Proving the ground-state spin of the dianion of 3,4-dimethylenecyclobutene as a hopping varies

The neutral parent is C₆H₆, with the SMILES C=C1C=CC1=C. Its six carbons, numbered in that order, have one π orbital each, and the six bonds are 1–2–3–4–5–6 and 2–5. The Hamiltonian is H = −t Σ hᵢⱼ + U Σ nᵢ↑nᵢ↓ + V Σ (nᵢ − 1)(nⱼ − 1), where hᵢⱼ = Σσ (c†ᵢσ cⱼσ + h.c.) hops along a bond. Here t = 1, U = 4 and V = 1.5 on the bonds, so energies are in units of t.

Let H(λ) be this Hamiltonian with the hopping on 2–3 and 4–5 multiplied by λ. E(S) is the finite model's lowest energy with eight electrons and total spin S. Which spin is lowest at each point of 0.6 ≤ λ ≤ 1.2?

Lower bounds are rounded down, intervals where the spin is proved are rounded inwards, and those that contain a crossing outwards. Percentages come from the printed intervals.

Values on a grid prove nothing in between, but each E is a minimum of functions linear in λ, and so is concave. It therefore lies above the chord through any two lower bounds, between their points, and below the straight line ⟨H(λ)⟩ of any one trial state, whose slope is that state's hopping energy on the scaled bonds per unit λ. The lower bounds below come from verified Cholesky factorizations (the numbers of multiplets are 105 for S = 0 and 105 for S = 1; 0.1 s in all), and the lines from the lowest state at each point, rounded upwards.

λ | E(0) ≥ | line above E(0) | E(1) ≥ | line above E(1) | other spins ≥
0.6 | 3.8389 | 4.0951 − 0.4269λ | 3.6168 | 4.2537 − 1.0613λ | 5.7040
0.9 | 3.2810 | 5.3447 − 2.2928λ | 3.2465 | 4.5041 − 1.3971λ | 5.3976
0.94 | 3.1882 | 5.3968 − 2.3495λ | 3.1898 | 4.5418 − 1.4381λ | 5.3536
1.2 | 2.5383 | 5.6918 − 2.6277λ | 2.7824 | 4.813 − 1.692λ | 5.0503

The lines above E(1) from λ = 0.6 and 0.9 meet at λ ≈ 0.74568, at a height of 3.4623. The nearest rival chord, under E(0), is at 3.5680 there and clears both ends too, so S = 1 on that whole interval. Between λ = 0.9 and 0.94, the chord under E(0) minus the line 4.5041 − 1.3971λ above E(1) goes from 0.03429 to −0.002626, which gives S = 1 from 0.9 up to 0.937. The points were chosen one at a time, each near the middle of a long stretch that was still open. Using every interval's chords and the lines from its two ends, they decide this much:

point added | proved | share of the range left open
0.6 and 1.2 | S = 1 on (0.6, 0.8); S = 0 on (1.003, 1.2) | 34%
0.9 | S = 1 on (0.6, 0.931); S = 0 on (0.947, 1.2) | 2.7%
0.94 | S = 1 on (0.6, 0.93797); S = 0 on (0.93836, 1.2) | 0.065%

The triplet and the singlet cross somewhere in 0.93797 ≤ λ ≤ 0.93836. At λ = 0.94 their lines' slopes are −1.4381 and −2.3495, so raising λ favours the singlet.